Local-energy lower bounds in the S sector of charges −2, −1, +3 with masses 2, 1, ∞

Particles 1, 2 and 3 have charges −2, −1, +3 and masses 2, 1, ∞, and move in continuous space. With ħ = 1,
H = p₁²/4 + p₂²/2 − 6/r₁ − 3/r₂ + 2/r₁₂,
where r₁ and r₂ are measured from particle 3.
The S sector has L = 0 and even parity. Its continuum starts at E∞ = −36, the 1s energy of the pair (1, 3). Bound the bottom E₁ of its spectrum from below without knowing any higher level, with gaps relative to the binding energy B = E∞ − E₁.

Bounds and the final range are rounded outwards (lower ends down, upper ends up). Gaps come from the printed numbers.

Barta's inequality. Take φ = exp(−S), which needn't be normalizable. Writing ψ = φf gives ⟨H⟩ = ∫ |φ|² Σᵢ|∇ᵢf|²/(2mᵢ) + ⟨Hφ/φ⟩, so E₁ is at least the infimum of the local energy Hφ/φ = V + Σᵢ(ΔᵢS − |∇ᵢS|²)/(2mᵢ). The poles of the potential V cancel if S's slope in each distance is exactly that pair's reduced mass times its attraction, here 2 × 6, 1 × 3 and −(2/3) × 2. That gives S₀ = 12r₁ + 3r₂ − (4/3)r₁₂ and, with θᵢ the angle at particle i,
Hφ/φ = −251/6 + 8 cos θ₁ + 4 cos θ₂.
This is least on a straight line, since a stationary triangle would need all three cosines' coefficients to share a strict sign. With particle 1, 2 or 3 in the middle it is −275/6, −227/6 or −179/6, so E₁ ≥ −275/6. Dropping the repulsion gives −40.5, which is better. From above, 140 Hylleraas terms give E₁ ≤ −36.5372, which sets the scale B ≈ 0.5372.

Cubic corrections. Take S = S₀ + P/(ℓ² + r₁² + r₂²) with ℓ = 0.2, where the cubic P leaves those slopes unchanged wherever two particles meet. Hφ/φ is concave in P, so the best P solves a convex problem. Its terms were dropped one at a time, always the one least missed on a sample of triangles. The table admits them in the reverse order, and gives the best bound so far:
term added | E₁ ≥ | gap/B
r₂(r₁² − r₁₂²) | −275/6 | 17
r₂² | −42.82 | 12
r₁³ | −40.46 | 7.3
[r₁r₂(r₁ + r₂ − r₁₂) + r₁₂(r₁² + r₂²)/2] | −39.01 | 4.6
r₂³ | −38.92 | 4.4
r₁₂³ | −38.45 | 3.6
r₁² | −37.87 | 2.5
r₁(r₂² − r₁₂²) | −37.318 | 1.5
r₁₂² | −37.291 | 1.4
r₁₂(r₁² − r₂²) | −37.281 | 1.4
With all the terms, ℓ = 0.07 gives −37.62, ℓ = 0.5 gives −37.67 and ℓ = 1 gives −38.51.

Certificates. Clearing denominators turns Hφ/φ − E into a polynomial of degree 11, and its Bernstein coefficients are checked to be nonnegative on boxes of size and shape that cover all triangles, however large. With P's coefficients rounded, which can cost a little,
P = 0.16r₂² − 0.93r₂(r₁² − r₁₂²) proves E₁ ≥ −42.92;
P = 0.11r₂² − 1.3r₁³ − 0.59r₂(r₁² − r₁₂²) + 0.35[r₁r₂(r₁ + r₂ − r₁₂) + r₁₂(r₁² + r₂²)/2] proves E₁ ≥ −39.1;
P = 0.402r₁² + 0.272r₂² − 1.7r₁³ − 1.16r₂³ − 0.478r₁₂³ − 0.538r₁(r₂² − r₁₂²) − 1.18r₂(r₁² − r₁₂²) + 0.814[r₁r₂(r₁ + r₂ − r₁₂) + r₁₂(r₁² + r₂²)/2] proves E₁ ≥ −37.331. On a few triangles, the local energy of S₀ compares as follows with that for the last P, whose three parts use the unrounded slopes:
r₁, r₂, r₁₂ | Hφ/φ for S₀ | S's three slopes | V | terms linear in S | quadratic term | Hφ/φ
0.07, 0.14, 0.07 | −45.83 | 12.3, 3.02, −0.971 | −78.57 | 88.50 | −46.00 | −36.07
0.07, 0.14, 0.14 | −36.33 | 12.3, 3.22, −0.858 | −92.86 | 99.64 | −39.67 | −32.89
0.07, 0.35, 0.42 | −29.83 | 12.1, 2.37, −0.392 | −89.52 | 89.74 | −35.97 | −35.75
0.14, 0.07, 0.07 | −37.83 | 11.9, 3.17, −1.07 | −57.14 | 62.88 | −38.32 | −32.58
0.21, 0.28, 0.35 | −33.83 | 11.3, 2.68, −0.492 | −33.571 | 30.926 | −32.932 | −35.577
0.28, 0.35, 0.07 | −45.83 | 11.3, 2.41, −1.03 | −1.43 | 5.52 | −38.97 | −34.88
0.35, 0.14, 0.28 | −35.68 | 10.5, 3.22, −0.765 | −31.43 | 32.19 | −30.34 | −29.58
0.42, 0.56, 0.7 | −33.83 | 10.8, 2.47, −0.302 | −16.79 | 14.64 | −30.80 | −32.95

What holds the cubic bound down at ℓ = 0.2. The dual optimum (uncertified) is a distribution over the triangles where Hφ/φ is least. Each row merges nearby triangles and shows the heaviest:
weight | r₁, r₂, r₁₂
55% | infinitely large, as 0.02 : 0.99 : 1.00
33% | 0.115, 0.335, 0.391
5% | 0.109, 0.148, 0.039 (flat)
3% | infinitely large, as 1.00 : 1.00 : ≈ 0 (flat)
3% | ≈ 0, 0.323, 0.323 (flat)
1% | all others

Higher degrees. Take S = S₀ + P/(ℓ² + r₁² + r₂²)ⁿ, with P of degree 2n + 1 and ℓ from a coarse scan:
n | coefficients | ℓ | E₁ ≥ | gap/B | seconds
1 | 10 | 0.2 | −37.281 | 1.4 | 3
2 | 40 | 0.2 | −36.6182 | 0.15 | 20
3 | 98 | 0.2 | −36.5508 | 0.025 | 70
So −36.5508 ≤ E₁ ≤ −36.5372. The binding energy lies between 0.5372 and 0.5508.